The transverse-field Ising model on a pair of edge-sharing tetrahedra, at Γ = 4

With Pauli matrices on 6 sites, H = C − Γ Σ Xᵢ and C = Σ J ZᵢZⱼ over 11 bonds:
J = −1 on 1–2, 1–3, 1–4, 1–5, 1–6, 2–3, 2–4, 2–5, 2–6, 3–4, 5–6
Bound the lowest energy E₀.

Bounds are rounded outwards (lower ones down, upper ones up), and the values g(b) are rounded down before they are summed. Errors come from the printed bounds.

C is least, −11, in 2 configurations, such as all up. So −11 − 6×4 = −35 ≤ E₀ ≤ −24, the energy with every X = 1. Give each site half of its bonds' energy, of size at most ½Σ|J|. Xᵢ anticommutes with that, so E₀ ≥ −4×√(4² + 1.5²) − 2×√(4² + 2.5²) ≥ −26.522.

No off-diagonal element is positive, so E₀ ≥ min Hψ/ψ over configurations, for any ψ > 0 (Barta). Take ψ = r^(C/2) with r = 0.87. If flipping site i raises C by 2bᵢ, then Hψ/ψ = Σ g(bᵢ) with g(b) = −b/2 − 4×0.87ᵇ, which is at least −4.494 at b = 5, −4.135 at 3, −3.98 at 1, −4.098 at −1, −4.575 at −3, −5.526 at −5. The worst configuration at each value of C:
C | configurations | down spins of the worst | Hψ/ψ
−11 | 2 | {} | 2g(5) + 4g(3) ≥ −25.528
−5 | 8 | {3} | 4g(3) + g(1) + g(−3) ≥ −25.095
−3 | 4 | {3,4} | 2g(3) + 2g(1) + 2g(−1) ≥ −24.426
−1 | 8 | {1} | g(3) + 4g(1) + g(−5) ≥ −25.581
1 | 24 | {3,5} | 4g(1) + 2g(−3) ≥ −25.07
3 | 16 | {1,2,3} | g(1) + 4g(−1) + g(−3) ≥ −24.947
5 | 2 | {1,2} | 4g(−1) + 2g(−3) ≥ −25.542
So Barta's bound is E₀ ≥ −25.581.

The eigenvector certifies −24.95707 ≤ E₀ ≤ −24.95706. It has mean X ≈ 0.94, and weight ≈ 0.14 on the 2 minima of C. Optimized Barta and Rayleigh bounds, with sizes counted after symmetry, and errors from that upper end relative to the 0.95706 that it gains below −24:
  log ψ ∝ C (1 parameter): −25.565 (64%) and −24.9474 (1.0%)
  a weight per bond (3 parameters): −25.356 (42%) and −24.9479 (0.96%)
  + ZᵢZⱼ at distance 2 (4 parameters): −25.086 (13%) and −24.95657 (0.051%)
  + any function of each bᵢ (8 parameters): −24.95767 (0.064%) and −24.95706 (<0.01%)
Minimizing ⟨H⟩ subject only to ⟨O†O⟩ ≥ 0 needs no enumeration. It gives −25.003 (4.8%; 14 moments) with O spanned by 1 and single Paulis, −25.003 (4.8%; 24 moments) with bond ZZ too and −24.95707 (<0.01%; 82 moments, 0.1 s) with all bond strings.

The two simple lower bounds at other fields, each retuned:
Γ | anticommutation ≥ | r | Barta ≥ | E₀ ≤
0.25 | −11.11 | 0.49 | −11.14 | −11.05
1 | −12.60 | 0.653 | −12.36 | −11.87
3 | −21.23 | 0.831 | −20.27 | −19.45
10 | −61.07 | 0.9489 | −60.57 | −60.30